H₄³⁺ as a chain of two pairs: a two-sided bound from Temple's inequality, with the next level bounded by Sturmians

An electron moves around these fixed nuclei, with positions (x, y, z) in bohr:
  1: charge 1 at (0, 0, −2.1)
  2: charge 1 at (0, 0, −0.9)
  3: charge 1 at (0, 0, 0.9)
  4: charge 1 at (0, 0, 2.1)
E is the ground-state energy. In atomic units, without the constant repulsion between the nuclei, H = −∇²/2 + V, where V is the sum over the nuclei of −(charge)/(distance from the nucleus). Write Δ for ∇².
A variational calculation with many Gaussians gives E ≈ −2.2361 (computed). It guides the search, but the proof does not rely on it. The task is to bound E from both sides, without a basis set. Proved bounds are rounded outwards at each step, and the window comes from the printed bounds.

Let E₁ be the next level among states that are even in x, y and z, as the lowest one is. On these states (H − E)(H − E₁) ≥ 0, as no level lies between. For a trial state with mean ⟨H⟩ < E₁ and variance σ² = ⟨H²⟩ − ⟨H⟩², that gives
  ⟨H⟩ − σ²/(E₁ − ⟨H⟩) ≤ E ≤ ⟨H⟩ (Temple's inequality).
E₁ may be replaced by a proved lower bound that is still above ⟨H⟩, but not by a variational estimate, which is too high. So first bound E₁ from below.

Let T = (k² − ∇²)/2. By the Birman–Schwinger principle, H has as many levels below −k²/2 as −kT⁻¹V has eigenvalues above k. For one nucleus of charge Z, that operator's eigenvalues are Z/n, and its eigenfunctions are the Sturmians of shell n, which are hydrogen-like orbitals that all have the exponent k. Keep the shells n ≤ N on each nucleus, and raise its other eigenvalues to Z/(N + 1). In the inner product ⟨f|T|g⟩, that gives
  −kT⁻¹V ≤ C + F,
where the number C is the sum of Z/(N + 1) over the nuclei, and F is the sum of Z(1/n − 1/(N + 1)) times the projection on each shell that is kept. F has finite rank, so its eigenvalues are those of a small matrix of the Sturmians' overlaps. These are polynomials times exponentials, such as (1 + kR) exp(−kR) for two 1s Sturmians a distance R apart. If C plus F's second largest eigenvalue on these states is at most k, then E₁ ≥ −k²/2. Each step tries one more shell on each group of nuclei, up to N = 3, and keeps the best if it gains enough. Here are the smallest such k, rounded up, as shells are added, where N is listed for the groups of nuclei {1, 4} and {2, 3}:
  N | size of the matrix | C | k | F's two largest eigenvalues | −k²/2, rounded down
  1, 1 | 2 | 2.000 | 2.41 | 0.630, 0.405 | −2.91
  2, 1 | 4 | 1.667 | 2.17 | 0.800, 0.498 | −2.36 (kept)
  1, 2 | 4 | 1.667 | 2.17 | 0.836, 0.500 | −2.36
  3, 1 | 8 | 1.500 | 2.08 | 0.905, 0.577 | −2.17
  2, 2 | 6 | 1.333 | 1.94 | 1.028, 0.606 | −1.89 (kept)
  3, 2 | 10 | 1.167 | 1.86 | 1.160, 0.688 | −1.73
  2, 3 | 10 | 1.167 | 1.85 | 1.199, 0.683 | −1.72 (kept)
  3, 3 | 14 | 1.000 | 1.77 | 1.344, 0.765 | −1.57 (kept)
At k = 1.77, the condition was verified in interval arithmetic, which proves E₁ ≥ −1.57.

Terms that are alike share a coefficient, and are written as sums:
  Σ is over all the nuclei
  Σ_A is over nuclei 1 and 4
  Σ_B is over nuclei 2 and 3
  Σ_K is over the pairs (1, 2) and (4, 3), 1.2 apart
  Σ_L is over the pair (2, 3), 1.8 apart
Inside a sum, a is the electron's distance from the first nucleus and b from the second. So |∇a| = 1 and Δa = 2/a, and c = ∇a·∇b is the cosine of the angle between the directions to the two nuclei. Also r² = x² + y² + z².

Now take ψ = P, with P a combination of Slater-like functions, so that Hψ = VP − ΔP/2. The variance is the mean square of Hψ/ψ − ⟨H⟩, the deviation of the local energy. The tables of regions show where that is large, but do not steer the search. Each round scans a fixed list of functions, with exponents and constants sized from the variational calculation, skipping any that are nearly combinations of those in use. Of the candidates that do not raise ⟨H⟩ too far, it keeps the one that gives the least σ². The others shown are sampled afterwards, favouring a low σ² or ⟨H⟩ but leaving out near-ties with the one kept. These rounds are only computed, and the last state is then treated rigorously.

Using the computed E, draw an exponent at random near 0.9√(−2E), and round it. Start with equal orbitals on all the nuclei, P = Σ(exp(−2a)).
Then ⟨H⟩ ≈ −2.04 and σ² ≈ 1.9. Temple's correction is about 1.9/0.47 ≈ 4.0.

Round 1. The variance comes from these regions:
  region | probability | share of σ² | mean deviation there
  within 0.5 of nucleus 1 or 4 | 14% | 50% | 1.4
  within 0.5 of nucleus 2 or 3 | 15% | 39% | 0.9
  in between | 70% | 11% | −0.5
  over 2 from every nucleus | 1% | under 0.5% | −0.5
Some of the candidates have these Laplacians:
  f = Σ_L((a + b) exp(−a − b)), Δf = Σ_L((2/a + 2/b − 8 − 2a/b − 2b/a + 2a + 2b − 4c + 2ac + 2bc) exp(−a − b)).
  f = Σ_K((b² − a²) exp(−3b)), Δf = Σ_K((6a²/b − 18b − 9a² + 12ac + 9b²) exp(−3b)).
  f = Σ_B(a exp(−2a)), Δf = Σ_B((2/a − 8 + 4a) exp(−2a)).
  f = Σ_K(ab exp(−1.5a − 1.5b)), Δf = Σ_K((2a/b + 2b/a − 6a − 6b + 2c + 4.5ab − 3ac − 3bc + 4.5abc) exp(−1.5a − 1.5b)).
  f = exp(−2√(3 + r²)), Δf = (4r²/(3 + r²) + 2r²/((3 + r²)√(3 + r²)) − 6/√(3 + r²)) exp(−2√(3 + r²)).
  f = Σ_L((a + b)² exp(−a − b)), Δf = Σ_L((4(a + b)/a − 2(a + b)²/a + 4(a + b)/b − 2(a + b)²/b + 4(1 + c) − 8(1 + c)(a + b) + 2(1 + c)(a + b)²) exp(−a − b)).
  f = z² exp(−2√(3 + r²))/(3 + r²), Δf = (2/(3 + r²) − 14z²/((3 + r²)√(3 + r²)) − 14z²/(3 + r²)² + 4r²z²/(3 + r²)² + 10r²z²/((3 + r²)²√(3 + r²)) + 8r²z²/(3 + r²)³) exp(−2√(3 + r²)).
With the coefficients that minimize σ² for each of the 81 candidates, the results include:
  function | its coefficient | ⟨H⟩ | σ²
  Σ_L((a + b) exp(−a − b)) | 5.3 | −2.197 | 0.0920
  Σ_K((b² − a²) exp(−3b)) | 0.26 | −2.007 | 1.37
  Σ_B(a exp(−2a)) | 1.3 | −2.211 | 0.289
  Σ_K(ab exp(−1.5a − 1.5b)) | 4.3 | −2.159 | 0.109
  exp(−2√(3 + r²)) | 41 | −2.177 | 0.200
  Σ_L((a + b)² exp(−a − b)) | 1.2 | −2.141 | 0.201
  z² exp(−2√(3 + r²))/(3 + r²) | 140 | −2.048 | 0.472
Keep Σ_L((a + b) exp(−a − b)). Rounded, P = Σ(exp(−2a)) + 5 Σ_L((a + b) exp(−a − b)).
Then ⟨H⟩ ≈ −2.20 and σ² ≈ 0.093. Temple's correction is about 0.093/0.63 ≈ 0.15.

Round 2. The variance comes from these regions:
  region | probability | share of σ² | mean deviation there
  within 0.5 of nucleus 1 or 4 | 3% | 31% | within ±0.05
  within 0.5 of nucleus 2 or 3 | 11% | 10% | −0.27
  in between | 81% | 56% | 0.02
  over 2 from every nucleus | 5% | 3% | 0.22
Some of the candidates have these Laplacians:
  f = Σ_K((a − b)² exp(−a − b)), Δf = Σ_K((4(a − b)/a − 2(a − b)²/a − 4(a − b)/b − 2(a − b)²/b + 4(1 − c) + 2(1 + c)(a − b)²) exp(−a − b)).
  f = Σ_A(a exp(−2a)), Δf = Σ_A((2/a − 8 + 4a) exp(−2a)).
  f = Σ_K(exp(−1.5a − 1.5b)), Δf = Σ_K((−3/a − 3/b + 4.5 + 4.5c) exp(−1.5a − 1.5b)).
  f = Σ_K(exp(−a − b)), Δf = Σ_K((−2/a − 2/b + 2 + 2c) exp(−a − b)).
With the coefficients that minimize σ² for each of the 80 candidates, the results include:
  function | its coefficient | ⟨H⟩ | σ²
  Σ_K((a − b)² exp(−a − b)) | −0.79 | −2.229 | 0.0352
  Σ_A(a exp(−2a)) | 0.71 | −2.217 | 0.0505
  Σ_K(exp(−1.5a − 1.5b)) | 3.0 | −2.209 | 0.0708
  Σ_K(exp(−a − b)) | 4.5 | −2.229 | 0.0331
Keep Σ_K(exp(−a − b)). Rounded, P = Σ(exp(−2a)) + 6 Σ_L((a + b) exp(−a − b)) + 4 Σ_K(exp(−a − b)).
Then ⟨H⟩ ≈ −2.229 and σ² ≈ 0.033. Temple's correction is about 0.033/0.66 ≈ 0.050.

Round 3. The variance comes from these regions:
  region | probability | share of σ² | mean deviation there
  within 0.5 of nucleus 1 or 4 | 5% | 31% | 0.23
  within 0.5 of nucleus 2 or 3 | 12% | 29% | −0.19
  in between | 80% | 36% | 0.01
  over 2 from every nucleus | 3% | 4% | 0.16
Some of the candidates have these Laplacians:
  f = Σ_L(exp(−1.5a − 1.5b)), Δf = Σ_L((−3/a − 3/b + 4.5 + 4.5c) exp(−1.5a − 1.5b)).
  f = Σ_L(exp(−2a − b) + exp(−a − 2b)), Δf = Σ_L((−4/a − 2/b + 5 + 4c) exp(−2a − b) + (−2/a − 4/b + 5 + 4c) exp(−a − 2b)).
  f = Σ_K(a exp(−2b)), Δf = Σ_K((2/a − 4a/b + 4a − 4c) exp(−2b)).
  f = Σ_B(exp(−2a)/(1 + a)), Δf = Σ_B((−4/(a(1 + a)) + 4/(1 + a) − 2/(a(1 + a)²) + 4/(1 + a)² + 2/(1 + a)³) exp(−2a)).
With the coefficients that minimize σ² for each of the 79 candidates, the results include:
  function | its coefficient | ⟨H⟩ | σ²
  Σ_L(exp(−1.5a − 1.5b)) | 14 | −2.2327 | 0.0140
  Σ_L(exp(−2a − b) + exp(−a − 2b)) | 7.9 | −2.2323 | 0.0105
  Σ_K(a exp(−2b)) | 1.6 | −2.2317 | 0.0127
  Σ_K((a − b)² exp(−a − b)) | no gain (meaning under about 1%)
  Σ_B(exp(−2a)/(1 + a)) | 0.52 | −2.2290 | 0.0252
Keep Σ_L(exp(−2a − b) + exp(−a − 2b)). Rounded, P = Σ(exp(−2a)) + 11 Σ_L((a + b) exp(−a − b)) + 10 Σ_K(exp(−a − b)) + 8 Σ_L(exp(−2a − b) + exp(−a − 2b)).
Then ⟨H⟩ ≈ −2.233 and σ² ≈ 0.011. Temple's correction is about 0.011/0.66 ≈ 0.017.

Round 4. The variance comes from these regions:
  region | probability | share of σ² | mean deviation there
  within 0.5 of nucleus 1 or 4 | 4% | 15% | 0.06
  within 0.5 of nucleus 2 or 3 | 13% | 14% | −0.03
  in between | 80% | 65% | within ±0.005
  over 2 from every nucleus | 3% | 6% | 0.13
Some of the candidates have these Laplacians:
  f = Σ_K(exp(−2a)/(3 + b)), Δf = Σ_K((−4/(a(3 + b)) + 4/(3 + b) − 2/(b(3 + b)²) + 4c/(3 + b)² + 2/(3 + b)³) exp(−2a)).
  f = exp(−3√(1 + r²)), Δf = (9r²/(1 + r²) + 3r²/((1 + r²)√(1 + r²)) − 9/√(1 + r²)) exp(−3√(1 + r²)).
  f = Σ_K(exp(−3a − 3b)), Δf = Σ_K((−6/a − 6/b + 18 + 18c) exp(−3a − 3b)).
  f = Σ_K((a + b)² exp(−a − b)), Δf = Σ_K((4(a + b)/a − 2(a + b)²/a + 4(a + b)/b − 2(a + b)²/b + 4(1 + c) − 8(1 + c)(a + b) + 2(1 + c)(a + b)²) exp(−a − b)).
  f = Σ_A(a exp(−6a)), Δf = Σ_A((2/a − 24 + 36a) exp(−6a)).
With the coefficients that minimize σ² for each of the 78 candidates, the results include:
  function | its coefficient | ⟨H⟩ | σ²
  Σ_K(exp(−2a)/(3 + b)) | −1.2 | −2.23229 | 0.00997
  Σ_K(ab exp(−1.5a − 1.5b)) | 3.1 | −2.23537 | 0.00268
  Σ_K(exp(−1.5a − 1.5b)) | −5.7 | −2.23535 | 0.00223
  exp(−3√(1 + r²)) | −3.9 | −2.23211 | 0.0102
  Σ_K(exp(−3a − 3b)) | −8.7 | −2.23492 | 0.00409
  Σ_K((a + b)² exp(−a − b)) | 0.18 | −2.23315 | 0.00937
  Σ_A(a exp(−6a)) | no gain
Keep Σ_K(exp(−1.5a − 1.5b)). Rounded, P = Σ(exp(−2a)) + 6.7 Σ_L((a + b) exp(−a − b)) + 11 Σ_K(exp(−a − b)) + 5.6 Σ_L(exp(−2a − b) + exp(−a − 2b)) − 5.7 Σ_K(exp(−1.5a − 1.5b)).
Then ⟨H⟩ ≈ −2.2353 and σ² ≈ 0.0022. Temple's correction is about 0.0022/0.67 ≈ 0.0033.

Round 5. The variance comes from these regions:
  region | probability | share of σ² | mean deviation there
  within 0.5 of nucleus 1 or 4 | 5% | 7% | 0.05
  within 0.5 of nucleus 2 or 3 | 13% | 31% | −0.06
  in between | 79% | 51% | 0.003
  over 2 from every nucleus | 3% | 11% | 0.08
Some of the candidates have these Laplacians:
  f = Σ_L(ab exp(−a − b)), Δf = Σ_L((2a/b + 2b/a − 4a − 4b + 2c + 2ab − 2ac − 2bc + 2abc) exp(−a − b)).
  f = Σ_A(a² exp(−3a)), Δf = Σ_A((6 − 18a + 9a²) exp(−3a)).
  f = Σ_L(b exp(−2a) + a exp(−2b)), Δf = Σ_L((2/b − 4b/a + 4b − 4c) exp(−2a) + (2/a − 4a/b + 4a − 4c) exp(−2b)).
  f = z² exp(−3√(1 + r²)), Δf = (2 + 9r²z²/(1 + r²) + 3r²z²/((1 + r²)√(1 + r²)) − 21z²/√(1 + r²)) exp(−3√(1 + r²)).
  f = Σ_A(exp(−2a)/(3 + a)), Δf = Σ_A((−4/(a(3 + a)) + 4/(3 + a) − 2/(a(3 + a)²) + 4/(3 + a)² + 2/(3 + a)³) exp(−2a)).
With the coefficients that minimize σ² for each of the 77 candidates, the results include:
  function | its coefficient | ⟨H⟩ | σ²
  Σ_L(ab exp(−a − b)) | −1.9 | −2.23590 | 9.09×10⁻⁴
  Σ_A(a² exp(−3a)) | no gain
  Σ_L(b exp(−2a) + a exp(−2b)) | 0.057 | −2.23536 | 0.00211
  z² exp(−3√(1 + r²)) | 9.7 | −2.23573 | 0.00116
  Σ_A(exp(−2a)/(3 + a)) | −0.27 | −2.23535 | 0.00216
Keep Σ_L(ab exp(−a − b)). Rounded, P = Σ(exp(−2a)) + 8.5 Σ_L((a + b) exp(−a − b)) + 11 Σ_K(exp(−a − b)) + 4 Σ_L(exp(−2a − b) + exp(−a − 2b)) − 6 Σ_K(exp(−1.5a − 1.5b)) − 1.9 Σ_L(ab exp(−a − b)).
Then ⟨H⟩ ≈ −2.2359 and σ² ≈ 9.1×10⁻⁴. Temple's correction is about 9.1×10⁻⁴/0.67 ≈ 0.0014.

Round 6. The variance comes from these regions:
  region | probability | share of σ² | mean deviation there
  within 0.5 of nucleus 1 or 4 | 5% | 11% | 0.021
  within 0.5 of nucleus 2 or 3 | 13% | 18% | −0.016
  in between | 80% | 66% | 0.002
  over 2 from every nucleus | 2% | 5% | −0.020
Some of the candidates have these Laplacians:
  f = z² exp(−3√(3 + r²)), Δf = (2 + 9r²z²/(3 + r²) + 3r²z²/((3 + r²)√(3 + r²)) − 21z²/√(3 + r²)) exp(−3√(3 + r²)).
  f = Σ_K((a² − b²) exp(−3a)), Δf = Σ_K((−18a + 6b²/a + 9a² − 9b² + 12bc) exp(−3a)).
With the coefficients that minimize σ² for each of the 76 candidates, the results include:
  function | its coefficient | ⟨H⟩ | σ²
  z² exp(−3√(3 + r²)) | 46 | −2.23597 | 5.00×10⁻⁴
  z² exp(−2√(3 + r²))/(3 + r²) | 26 | −2.23599 | 4.51×10⁻⁴
  Σ_K((a² − b²) exp(−3a)) | −0.044 | −2.23589 | 8.62×10⁻⁴
  z² exp(−3√(1 + r²)) | 6.1 | −2.23596 | 5.78×10⁻⁴
Keep z² exp(−2√(3 + r²))/(3 + r²). Rounded, P = Σ(exp(−2a)) + 8.2 Σ_L((a + b) exp(−a − b)) + 9.8 Σ_K(exp(−a − b)) + 4.5 Σ_L(exp(−2a − b) + exp(−a − 2b)) − 4.8 Σ_K(exp(−1.5a − 1.5b)) − 1.5 Σ_L(ab exp(−a − b)) + 26z² exp(−2√(3 + r²))/(3 + r²).
Then ⟨H⟩ ≈ −2.23601 and σ² ≈ 4.6×10⁻⁴. Temple's correction is about 4.6×10⁻⁴/0.67 ≈ 6.9×10⁻⁴.
One more round still finds a gain, but only six rounds were planned, so stop here.

For the last state kept, integration with interval arithmetic on boxes, with separate bounds at the nuclei and far away, gives −2.236016 ≤ ⟨H⟩ ≤ −2.235994 and σ² ≤ 4.58×10⁻⁴. Temple's correction is at most 4.58×10⁻⁴/0.665 ≤ 6.89×10⁻⁴, which proves −2.236705 ≤ E ≤ −2.235994, a window of 7.1×10⁻⁴.